Pairing of 14 active electrons in shells of a circular disc: quasi-spin bounds

Above eleven frozen levels, the model keeps five levels at ε = 0, 0.4, 2.3, 2.4, 3.6 (in model units), with room for 2, 2, 2, 2, 2 time-reversed pairs. Of the 14 electrons, one in level 2 and one in level 3 stay unpaired (seniority 2), and their fixed energy 2.7 is left out. With p_j pairs in level j, and S₊ = Σ S_j₊ creating a pair in any state,
H = 0.8 p₂ + 4.6 p₃ + 4.8 p₄ + 7.2 p₅ − G S₊S₋, G = 0.5.
Bound the lowest energy E in this sector.

Bounds are rounded outwards (lower ones down, upper ones up), and the terms that go into them to the safe side. Gaps come from the printed numbers, unless stated otherwise.

Blocking leaves Ω = 2, 1, 1, 2, 2 places for 6 pairs. The levels are quasi-spins 1, 1/2, 1/2, 1, 1, with S_j₊S_j₋ = p_j(Ω_j − p_j + 1). The Fermi sea p = (2, 1, 1, 2, 0) gives E ≤ 15 − 0.5·(2·1 + 1·1 + 1·1 + 2·1) = 12. The total quasi-spin is ≤ 4, so its Casimir gives S₊S₋ ≤ 6·3 = 18 and E ≥ 15 − 0.5·18 = 6. The state φ that attains 18 fills each level to 3/4, and has energy (3/4)·29.4 − 9 ≤ 13.050.

Hole pairs as bosons. The full levels have Σ 2ε_jΩ_j = 29.4, and S₊S₋ = S₋S₊ + 4. Since Ω_j − p_j ≥ S_j₋S_j₊/Ω_j, Cauchy–Schwarz shows that each of the 2 missing pairs takes away at most z, for any z > 7.2 with G Σ Ω_j/(z − 2ε_j) ≤ 1. At z = 9.2123 that sum is 0.5·(2/9.2123 + 1/8.4123 + 1/4.6123 + 2/4.4123 + 2/2.0123) < 1, so E ≥ 29.4 − 2 − 2·9.2123 ≥ 8.975.

Cauchy–Schwarz. Here the hole ordering S₊S₋ = S₋S₊ + 4 does better. With weights w = 0.121, 0.067, 0.138, 0.291, 0.383 of sum 1, S₋S₊ ≤ Σ S_j₋S_j₊/w_j, so H ≥ Σ f_j(p_j) − 2 with convex f_j:
f₁ = −(0.5/0.121)(p + 1)(2 − p), increments 0, 8.264
f₂ = 0.8 p − (0.5/0.067)(p + 1)(1 − p), increments 8.263
f₃ = 4.6 p − (0.5/0.138)(p + 1)(1 − p), increments 8.223
f₄ = 4.8 p − (0.5/0.291)(p + 1)(2 − p), increments 4.800, 8.236
f₅ = 7.2 p − (0.5/0.383)(p + 1)(2 − p), increments 7.200, 9.811
The 6 smallest increments end at 8.263 (next: 8.264) and give p = (1, 1, 1, 2, 1), so E ≥ −8.2645 + 0.8 + 4.6 + 9.6 + 4.589 − 2 ≥ 9.324.

Two-level pieces. Write H as a sum of four pieces, each with one step of the spectrum and a share of G, so that E is at least the sum of their minima. With q pairs above level k, a piece is tridiagonal in q, for two quasi-spins that Perron–Frobenius makes maximal.
k | piece | quasi-spins | q | lowest ≥
1 | 0.8 q − 0.005 S₊S₋ | 1, 3 | 4 to 6 | 3.1293
2 | 3.8 q − 0.18 S₊S₋ | 3/2, 5/2 | 3 to 5 | 9.0417
3 | 0.2 q − 0.015 S₊S₋ | 2, 2 | 2 to 4 | 0.2210
4 | 2.4 q − 0.3 S₊S₋ | 3, 1 | 0 to 2 | −2.8043
Piece 1 has diagonal (3.13, 3.94, 4.77) and off-diagonal −0.005·(√20, √12). Shifted by −3.1293, its pivots are 0.000700, 0.0964, 1.6 > 0.
Piece 2 has diagonal (9.24, 13.04, 17.56) and off-diagonal −0.18·(√24, √20). Shifted by −9.0417, its pivots are 0.198, 0.0770, 0.099 > 0.
Piece 3 has diagonal (0.25, 0.42, 0.65) and off-diagonal −0.015·(√24, √24). Shifted by −0.2210, its pivots are 0.0290, 0.0128, 0.0069 > 0.
Summing all four, E ≥ 9.587.

Barta. No off-diagonal element of H is positive, so E is at least the least local energy Hψ/ψ of any ψ > 0. With the amplitude Π x_j^p_j on each placement of the 6 pairs, Hψ/ψ = Σ 2ε_j p_j − G[6 + (Σ p_j/x_j)(Σ (Ω_j − p_j) x_j)]. For x = 1, 0.91, 0.5, 0.48, 0.22, the five lowest of the 13 fillings p and the highest are
(2, 1, 1, 2, 0): 15 − 0.5·(6 + 9.2656·0.44) ≥ 9.961
(2, 1, 1, 0, 2): 19.8 − 0.5·(6 + 14.1899·0.96) ≥ 9.988
(2, 1, 0, 1, 2): 20 − 0.5·(6 + 14.2732·0.98) ≥ 10.006
(0, 1, 1, 2, 2): 29.4 − 0.5·(6 + 16.3565·2) ≥ 10.043
(1, 0, 1, 2, 2): 28.6 − 0.5·(6 + 16.25758·1.91) ≥ 10.074
(1, 1, 1, 2, 1): 22.2 − 0.5·(6 + 12.8111·1.22) ≥ 11.385
So E ≥ 9.961.

The projected BCS state (S₁₊ + 0.9 S₂₊ + 0.45 S₃₊ + 0.43 S₄₊ + 0.19 S₅₊)⁶|blocked⟩/6! has a squared norm of about 0.0143, the t⁶ coefficient of (1 + t)² (1 + 0.81 t) (1 + 0.2025 t) (1 + 0.1849 t)² (1 + 0.0361 t)². It has ⟨p⟩ ≈ 1.92, 0.954, 0.825, 1.62, 0.678 and, from unrounded values, Σ 2ε_j⟨p_j⟩ ≤ 17.20672 and ⟨S₊S₋⟩ ≥ 13.88262, so E ≤ 17.20672 − 0.5·13.88262 ≤ 10.2655. Barta's least and greatest local energies Hψ/ψ for a converged ψ > 0 (13 components, 10 ms) give 10.2551 ≤ E ≤ 10.2552, with ⟨p⟩ ≈ 1.93, 0.956, 0.833, 1.63, 0.653. That upper bound is a gain of 1.7448 on the sea, of which this projected state misses 0.59%.

The column G = 0.5 gives the gap from each lower bound above to 10.2552, as a share of that gain. The other two use their own gains, and retuned, unrounded bounds.
method | G = 0.125 | G = 0.5 | G = 2 | time
Casimir | 2225% | 244% | 35% | <1 ms
bosons | 17% | 73% | 23% | 0.1 s
Cauchy–Schwarz | 0.84% | 53% | 23% | 40 ms
two-level pieces | 73% | 38% | 1.8% | 90 ms
Barta | 79% | 17% | 0.69% | 30 ms